An electron in a layer with image forces, an electric field, a magnetic field and a Neumann wall: Temple and Lehmann bounds

In effective atomic units, H = −½ d²/dz² + 0.25/z + 0.01z + 0.00125(z − 2.5)² acts in the 1D continuum region 0 < z < 10, with ψ = 0 at z = 0 and ∂ψ/∂z = 0 at z = 10. The 1/z term is the repulsion from an image charge. The electric force is 0.01, towards the left wall. A magnetic field B = 0.05 lies in the plane of the walls, and the momentum along them centres its parabola at z = 2.5. Enclose E, the second level.

Bounds, including intermediate ones, are rounded outwards (lower ones down, upper ones up). Gaps and percentages come from the printed numbers.

If E < ρ ≤ E₃, the third level, then (H − E)(H − ρ) ≥ 0. That gives Temple's E ≥ ⟨H⟩ − variance/(ρ − ⟨H⟩) whenever ⟨H⟩ < ρ. Since 0.25/z + 0.0078125 + 0.00375z + 0.00125z² ≥ 0.105, and the third level without it is at least 0.3084, E₃ ≥ 0.4134. Rounding down, take ρ = 0.41.

Put z = 10x and write ψ = f(x). On 0 < x < 1,
  Hf = [−16x f″ + (80 + 25x + 120x² + 400x³)f]/(3200x).
The measure is dx, and f needs f(0) = 0 and f′(1) = 0. The first four basis functions are
  f₁ = 2x − x²,  Hf₁ = 3/50 − (3/320)x + (43/640)x² + (17/80)x³ − (1/8)x⁴
  f₂ = 3x² − 2x³,  Hf₂ = −3/100 + (27/200)x − (17/640)x² + (31/320)x³ + (3/10)x⁴ − (1/4)x⁵
  f₃ = 4x³ − 3x⁴,  Hf₃ = −(3/25)x + (7/25)x² − (7/160)x³ + (81/640)x⁴ + (31/80)x⁵ − (3/8)x⁶
  f₄ = 5x⁴ − 4x⁵,  Hf₄ = −(3/10)x² + (21/40)x³ − (39/640)x⁴ + (5/32)x⁵ + (19/40)x⁶ − ½x⁷
i, j | ⟨fᵢ, fⱼ⟩ | ⟨fᵢ, Hfⱼ⟩ | ⟨Hfᵢ, Hfⱼ⟩
1, 1 | 8/15 | 689/8400 | 1065809/80640000
1, 2 | 13/30 | 9119/134400 | ≈0.0109070413
2, 2 | 13/35 | 61793/1008000 | ≈0.0107714651
1, 3 | 38/105 | 19519/336000 | 8735291/887040000
2, 3 | 9/28 | 222137/4032000 | ≈0.0101724540
3, 3 | 2/7 | 20359/396000 | ≈0.0101264115
1, 4 | 13/42 | 20509/403200 | ≈0.00903382154
2, 4 | 71/252 | 88229/1774080 | ≈0.00959091126
3, 4 | 23/90 | 211763/4435200 | ≈0.00992384323
4, 4 | 23/99 | 436489/9609600 | ≈0.0100791720

The 2×2 secular equation ε² − 0.422354ε + 0.0411622 ≈ 0 has roots 0.15259 and 0.26978 (rounded up), so E ≤ 0.26978. Lehmann's vector, which maximizes the Temple bound, is near
  f = 3f₁ − 5f₂ = 6x − 18x² + 10x³,
  Hf = 33/100 − (45/64)x + (107/320)x² + (49/320)x³ − (15/8)x⁴ + (5/4)x⁵,
with ⟨H⟩ = 23717/109440 ≈ 0.21671 and variance 0.009245. Subtracting 0.009245/0.1933 ≈ 0.04783 gives E ≥ 0.1688.
The 3×3 secular equation ε³ − 0.942952ε² + 0.257434ε − 0.0207580 ≈ 0 has roots 0.14963, 0.26025 and 0.53309 (rounded up), so E ≤ 0.26025. Lehmann's vector is near
  f = f₁ + 2f₂ − 4f₃ = 2x + 5x² − 20x³ + 12x⁴,
  Hf = (237/320)x − (3539/3200)x² + (93/160)x³ − (1/32)x⁴ − (41/20)x⁵ + (3/2)x⁶,
with ⟨H⟩ = 83143/316800 ≈ 0.2624 and variance 0.002567. Subtracting 0.002567/0.1476 ≈ 0.0174 gives E ≥ 0.2450.
The 4×4 secular equation ε⁴ − 1.859604ε³ + 1.093603ε² − 0.2443727ε + 0.01780852 ≈ 0 has roots 0.14961, 0.25510, 0.47737 and 0.97755 (rounded up), so E ≤ 0.25510. Lehmann's vector is near
  f = 3f₁ + 8f₂ − 23f₃ + 10f₄ = 6x + 21x² − 108x³ + 119x⁴ − 40x⁵,
  Hf = −3/50 + (6099/1600)x − (30243/3200)x² + (1227/160)x³ − (957/640)x⁴ − (187/20)x⁵ + (107/8)x⁶ − 5x⁷,
with ⟨H⟩ ≈ 0.25546 and variance 3.305e-4. Subtracting 3.305e-4/0.1545 ≈ 0.00214 gives E ≥ 0.25332.

More polynomials close the gap, which is given relative to Δ = E₃ − E ≈ 0.204:
functions | Ritz upper | Temple with Ritz's vector | Lehmann lower | gap/Δ | seconds
2 | 0.27 | 0.13 | 0.16 | 0.54 | 0.003
3 | 0.261 | 0.234 | 0.245 | 0.078 | 0.004
4 | 0.2551 | 0.2503 | 0.2534 | 0.0083 | 0.005
5 | 0.25501 | 0.25315 | 0.25429 | 0.0035 | 0.006
7 | 0.254912 | 0.254883 | 0.254899 | 6.4e-5 | 0.009
9 | 0.254910527 | 0.254910392 | 0.254910477 | 2.5e-7 | 0.01
12 | 0.2549105249668 | 0.2549105249577 | 0.2549105249632 | 1.8e-11 | 0.03

The lower bound that each floor gives, with four functions (the last is min Hψ/ψ for a polynomial with two nodes):
floor | ρ | Lehmann
potential's minimum | 0.4134 | 0.25348
local energy | 0.459 | 0.25392
At ρ = 0.41, raising the lower bound from 0.2534 to 0.2549105249632 closes 89% of the 4-function gap.

Local-energy bounds on the same level with ∂ψ/∂z = −σψ at z = 10:
σ | lower | upper
0 | 0.25491 | 0.25492
0.1 | 0.26612 | 0.26613
1 | 0.31054 | 0.31055
∞ (ψ = 0) | 0.33933 | 0.33934